The first gap of a non-separable two-dimensional optical lattice, without searching the zone

An atom in the infinite continuum has H = −(∂x² + ∂y²) + V, of period 2π in each coordinate, with

V = −1.5 C₁ − 1.5 C₂ − 0.5 C₃ + 0.4 C₄ + 0.6 C₅
C₁ = cos x
C₂ = cos y
C₃ = cos 2x
C₄ = cos x cos y
C₅ = cos 2x cos 2y

All quantities are dimensionless, and Eₙ(k) is the nth Bloch level. Bound Δ = min E₂(k) − max E₁(k).

Bounds are rounded outwards (lower ones down, upper ones up). Percentages and bounds on Δ come from the printed numbers.

First compare with separable potentials. For factors in [−1, 1], a product falls short of 1 by at most the sum of their shortfalls, and is at most the mean of their squares. Both bounds are exact at the origin:

−1 + cos x + cos y ≤ C₄ ≤ 1/2 + (1/4) cos 2x + (1/4) cos 2y
−1 + cos 2x + cos 2y ≤ C₅ ≤ 1/2 + (1/4) cos 4x + (1/4) cos 4y
V ≥ V₋ = −1 − 1.1 cos x + 0.1 cos 2x − 1.1 cos y + 0.6 cos 2y
V ≤ V₊ = 0.5 − 1.5 cos x − 0.4 cos 2x + 0.15 cos 4x − 1.5 cos y + 0.1 cos 2y + 0.15 cos 4y

Their bands are sums of one-dimensional bands, whose edges are periodic or antiperiodic levels. Leaving out the constants:

axis | V₋: band 1 starts above | V₋: band 2 starts above | V₊: band 1 ends below
x | −0.423 | 0.580 | −0.818
y | −0.372 | 0.406 | −0.670

So E₁ ≤ 0.5 − 0.818 − 0.67 = −0.988 and, exciting along y, E₂ ≥ −1 − 0.423 + 0.406 = −1.017. These bounds overlap, so they don't decide whether there is a gap.

Next put walls at x, y = ±π. Every Bloch state is allowed by free (Neumann) walls, and every state within hard (Dirichlet) walls obeys any Bloch condition. So at all k, E₂ is at least the second free level N₂, and E₁ at most the first hard level D₁. The box's states separate by parity. Term by term V ≥ −(1.5×1 + 1.5×1 + 0.5×1 + 0.4×1 + 0.6×1) = −4.5, and subdividing the cell proves V ≥ v = −2.86.

The factor cosⁿ(x/2) vanishes on the walls, and has ⟨−∂x²⟩ = n²/(8n − 4) and ⟨cos hx⟩ = n!²/[(n − h)!(n + h)!]. The product with n = 3 and 2 has kinetic energy 9/20 + 1/3, and ⟨C₁⟩ = 3/4, ⟨C₂⟩ = 2/3, ⟨C₃⟩ = 3/10, ⟨C₄⟩ = 1/2 and ⟨C₅⟩ = 1/20. So D₁ ≤ −1.261, which with the bound from V₋ gives Δ ≥ 0.244.

N₂ is the least of the second all-even free level and the other parities' lowest ones. To see how one is bounded, take the lowest that is odd only in y.

function | kinetic energy t | mean square
f₁ = sin(y/2) | 0.25 | 1/2
f₂ = cos x sin(y/2) | 1.25 | 1/4
f₃ = sin(3y/2) | 2.25 | 1/2
f₄ = cos x sin(3y/2) | 3.25 | 1/4
f₅ = cos 2x sin(y/2) | 4.25 | 1/4
f₆ = cos 2x sin(3y/2) | 6.25 | 1/4
f₇ = cos x sin(5y/2) | 7.25 | 1/4
f₈ = cos 3x sin(y/2) | 9.25 | 1/4
f₉ = cos 2x sin(5y/2) | 10.25 | 1/4
f₁₀ = cos 3x sin(3y/2) | 11.25 | 1/4
f₁₁ = cos 3x sin(5y/2) | 15.25 | 1/4

C₁f₁ = f₂
C₂f₁ = −(1/2) f₁ + (1/2) f₃
C₃f₁ = f₅
C₄f₁ = −(1/2) f₂ + (1/2) f₄
C₅f₁ = −(1/2) f₆ + (1/2) f₉
Vf₁ = 0.75 f₁ − 1.7 f₂ − 0.75 f₃ + 0.2 f₄ − 0.5 f₅ − 0.3 f₆ + 0.3 f₉
C₁f₂ = (1/2) f₁ + (1/2) f₅
C₂f₂ = −(1/2) f₂ + (1/2) f₄
C₃f₂ = (1/2) f₂ + (1/2) f₈
C₄f₂ = −(1/4) f₁ + (1/4) f₃ − (1/4) f₅ + (1/4) f₆
C₅f₂ = −(1/4) f₄ + (1/4) f₇ − (1/4) f₁₀ + (1/4) f₁₁
Vf₂ = −0.85 f₁ + 0.5 f₂ + 0.1 f₃ − 0.9 f₄ − 0.85 f₅ + 0.1 f₆ + 0.15 f₇ − 0.25 f₈ − 0.15 f₁₀ + 0.15 f₁₁

Orthogonal to f₁ and f₂, H ≥ t + v ≥ 2.25 − 2.86 = −0.61. So E = −1.01 is a lower bound if the Schur complement of H − E on f₁ and f₂ is nonnegative. Each other function lowers that by at most the product of its couplings over t + v − E, which leaves 1/2 × [[a, b], [b, c]], with
a = 2.01 − 0.5625/0.4 − 0.02/1.4 − 0.125/2.4 − 0.045/4.4 − 0.045/8.4 ≥ 0.521
c = 1.38 − 0.01/0.4 − 0.405/1.4 − 0.36125/2.4 − 0.005/4.4 − 0.01125/5.4 − 0.03125/7.4 − 0.01125/9.4 − 0.01125/13.4 ≥ 0.905
|b| = |−0.85 + 0.075/0.4 + 0.09/1.4 − 0.2125/2.4 + 0.015/4.4| ≤ 0.684
As a > 0 and ac ≥ b², this level is at least −1.01. That is above the −1.017 from V₋.

In large bases of sines and cosines, Ritz's method and a Schur complement, with V ≥ −2.86 on the omitted functions, give:

walls | first function | its energy | lowest level | second level
free | 1 | 0 | [−1.348, −1.347] | [0.470, 0.471]
free | sin(y/2) | 1 | [−0.32439, −0.32438] | –
free | sin(x/2) | 1 | [−0.007, −0.006] | –
free | sin(x/2) sin(y/2) | 2.1 | [1.436, 1.437] | –
hard | cos(x/2) cos(y/2) | −0.9 | [−1.30850, −1.30849] | –

So N₂ ≥ −0.32439, from the sin(y/2) level, D₁ ≤ −1.30849, and Δ ≥ 0.98410. Conversely, E₂ ≤ −0.32438 at k = (0, 1/2) and E₁ ≥ −1.30850 at (1/2, 1/2), so Δ ≤ 0.98412. Reflected in the walls, a box's states are Bloch states, and here the walls lose nothing within the precision. Smaller bases, with at least one function for each level, fall short of that upper bound on Δ as follows.

kinetic energy up to | free functions | N₂ ≥ | D₁ ≤ | Δ ≥ | relative shortfall | time
1 | 6 | −2.15 | −0.89 | −1.26 | 228% | 9 ms
2.5 | 13 | −0.87 | −1.27 | 0.40 | 59% | 20 ms
5 | 22 | −0.364 | −1.281 | 0.917 | 6.8% | 8 ms
10 | 39 | −0.3261 | −1.3054 | 0.9793 | 0.49% | 12 ms
20 | 71 | −0.32441 | −1.30845 | 0.98404 | 0.0081% | 13 ms

Moving one pair of walls to 0 and 2π gives N₂ ≥ −1.334 and D₁ ≤ 0.004 for x; N₂ ≥ −1.324 and D₁ ≤ −0.317 for y. Each of these fails to separate the bands.